Free energy of the Ising antiferromagnet in a field on a two-dimensional net with coordination 2 and 6

The infinite net has sites A, B and C in each cell (x,y). The bonds are A–A(1,0), A–B, A–C, A–C(−1,0), A–C(0,−1), B–C, C–C(1,0) and their translates, where a bare letter means cell 0. Each site has a spin + or −, and δᵢⱼ is 1 for equal spins and 0 otherwise, while uᵢ is 1 for + and 0 for −. The Boltzmann weight has a factor (1/2)^δᵢⱼ for each bond and (3/2)^uᵢ for each site. Up to a shift of the energy's zero, that is H = −ΣJσᵢσⱼ − hΣσᵢ with βJ = −0.347 and βh = 0.203. Z sums these weights on a box of N sites with free boundaries. Bound p = lim (ln Z)/N, which is −βf per site.

Bounds are rounded outwards (lower ones down, upper ones up). Gaps and percentages come from the printed numbers.

Label sublattices by x + y mod 2, and give the states +, − independent probabilities (7/8, 1/8) on A₀ and C₀; (1/6, 5/6) on A₁ and C₁; (1/3, 2/3) on B₀; (4/5, 1/5) on B₁. By Gibbs–Bogoliubov, p is at least any state's entropy plus its mean log weight, here 0.4653 + 0.8089 ln(1/2) + 0.5361 ln(3/2), so p ≥ 0.1219.

Order the sites by y, then x, then letter, and write the weight as a product of one factor W per site, which depends on that site and on a few earlier ones, its shield. Summing over the last site turns its W into a number R(shield), and so on backwards, so each site multiplies Z by between min R and max R. Moving a positive factor from some sites in one W to their translates in another leaves p unchanged, and can make R more even. Each site is numbered 0, and its shield 1, 2, … is the first k of its list, but always includes those before the semicolon, with which it interacts.
A: C(−1,0), A(−1,0), C(0,−1); C(1,−1), C(2,−1), C(3,−1), C(4,−1), C(−2,0), C(5,−1), C(−3,0)
B: A; C(−1,0), C(1,−1), C(2,−1), C(3,−1), C(−2,0), C(4,−1), C(−3,0), C(5,−1), C(−4,0)
C: B, A, C(−1,0); C(1,−1), C(2,−1), C(3,−1), C(−2,0), C(4,−1), C(−3,0), C(5,−1)

With nothing moved, only the sites that interact with site 0 matter.
A: W = (1/2)^(δ₀₁ + δ₀₂ + δ₀₃) · (3/2)^u₀, so R(+++) = 3/16 + 1 = 19/16, R(++−) = R(+−+) = R(−++) = 3/8 + 1/2 = 7/8, R(+−−) = R(−+−) = R(−−+) = 3/4 + 1/4 = 1, R(−−−) = 3/2 + 1/8 = 13/8.
B: W = (1/2)^δ₀₁ · (3/2)^u₀, so R(+) = 3/4 + 1 = 7/4, R(−) = 3/2 + 1/2 = 2.
C: W = (1/2)^(δ₀₁ + δ₀₂ + δ₀₃) · (3/2)^u₀, so R(+++) = 3/16 + 1 = 19/16, R(++−) = R(+−+) = R(−++) = 3/8 + 1/2 = 7/8, R(+−−) = R(−+−) = R(−−+) = 3/4 + 1/4 = 1, R(−−−) = 3/2 + 1/8 = 13/8.
Hence 7/8 × 7/4 × 7/8 ≤ e^(3p) ≤ 13/8 × 2 × 13/8, and 0.097 ≤ p ≤ 0.555.

At k = 1, move factors from 2,3 of C to 0,1 of A; 1,2 of C to 0,1 of B; 2 of A to 0 of A; 3 of A to 0 of C; 1 of B to 0 of A and 3 of C to 0 of C.
A: W = (1/2)^(δ₀₁ + δ₀₂ + δ₀₃) · (3/2)^u₀ · (4/3)^δ₀₁ · (11/12)^(u₀ − u₂ − u₃) · (9/10)^u₀, so R(+++) = 0.2455 + 1.1901 ≈ 1.436, R(++−) = R(+−+) = 0.4500 + 0.5455 = 0.9955, R(+−−) = 0.825 + 0.250 = 1.075, R(−++) = 0.3682 + 0.7934 ≈ 1.162, R(−+−) = R(−−+) = 0.675 + 0.364 = 1.039, R(−−−) = 1.2375 + 0.1667 ≈ 1.404.
B: W = (1/2)^δ₀₁ · (3/2)^u₀ · (6/5)^δ₀₁ · (10/9)^u₁, so R(+) = 1 + 10/9 = 19/9, R(−) = 3/2 + 3/5 = 21/10.
C: W = (1/2)^(δ₀₁ + δ₀₂ + δ₀₃) · (3/2)^u₀ · (3/4)^δ₂₃ · (5/6)^δ₁₂ · (11/12)^(2u₀ − u₃), so R(+++) = 0.7892, R(++−) = 0.6793, R(+−+) = 0.34375 + 0.54545 = 0.8892, R(+−−) = 0.4727 + 0.1875 = 0.6602, R(−++) = 0.6669, R(−+−) = 0.8802, R(−−+) = 0.8002, R(−−−) = 0.8659.
Hence, rounding outwards, 0.9954 × 21/10 × 0.6601 ≤ e^(3p) ≤ 1.436 × 19/9 × 0.8893, and 0.107 ≤ p ≤ 0.331.

Next, arbitrary moved factors are optimized for each side separately, the lower one by a local search. The upper bound is then the Markov entropy decomposition, which replaces the entropy per site by that of a site given its shield. Gaps are relative to Δ = p − 0.0872, the gain over uniformly random states, which is 0.123 at the midpoint of the best bounds.
k | shield states | p ≥ | p ≤ | gap/Δ | time
1 | 18 | 0.153 | 0.268 | 93% | 0.07 s
2 | 20 | 0.172 | 0.238 | 54% | 0.08 s
3 | 24 | 0.172 | 0.238 | 54% | 0.08 s
4 | 48 | 0.193 | 0.226 | 27% | 0.09 s
6 | 192 | 0.2074 | 0.2135 | 5.0% | 0.1 s
8 | 768 | 0.2095 | 0.2117 | 1.8% | 0.6 s
10 | 3,072 | 0.21022 | 0.21094 | 0.59% | 19 s

Adding C(1,−1) for A, C(2,−1) for B and C(1,−1) for C at k = 4 divides the gap by 2.0, while adding C(1,−1) for B at k = 3 doesn't change it to the digits shown. The Bethe approximation, 0.2321, lies 17% of Δ above the best upper bound. At k = 6, the upper bound is 0.555 with nothing moved, 0.4199 with one-site factors, 0.2173 with pairs, 0.2151 with triples and 0.2135 with four-site factors, as with all factors.

The local distribution that attains the k = 10 upper bound has, uncertified, ⟨δᵢⱼ⟩ = 0.365 and ⟨uᵢ⟩ = 0.538, against 0.347 and 0.536 in the product state. With the weight (3/2)^(uᵢ) changed to w^(uᵢ), the bounds on p are these.
w | product state ≥ | k = 6 ≥ | k = 6 ≤
8/7 | −0.021 | 0.0645 | 0.0707
5/4 | 0.025 | 0.1108 | 0.1170
4/3 | 0.059 | 0.1446 | 0.1508
3/2 | 0.121 | 0.2074 | 0.2135
5/3 | 0.178 | 0.2647 | 0.2706
2 | 0.280 | 0.3662 | 0.3720
3 | 0.516 | 0.6033 | 0.6083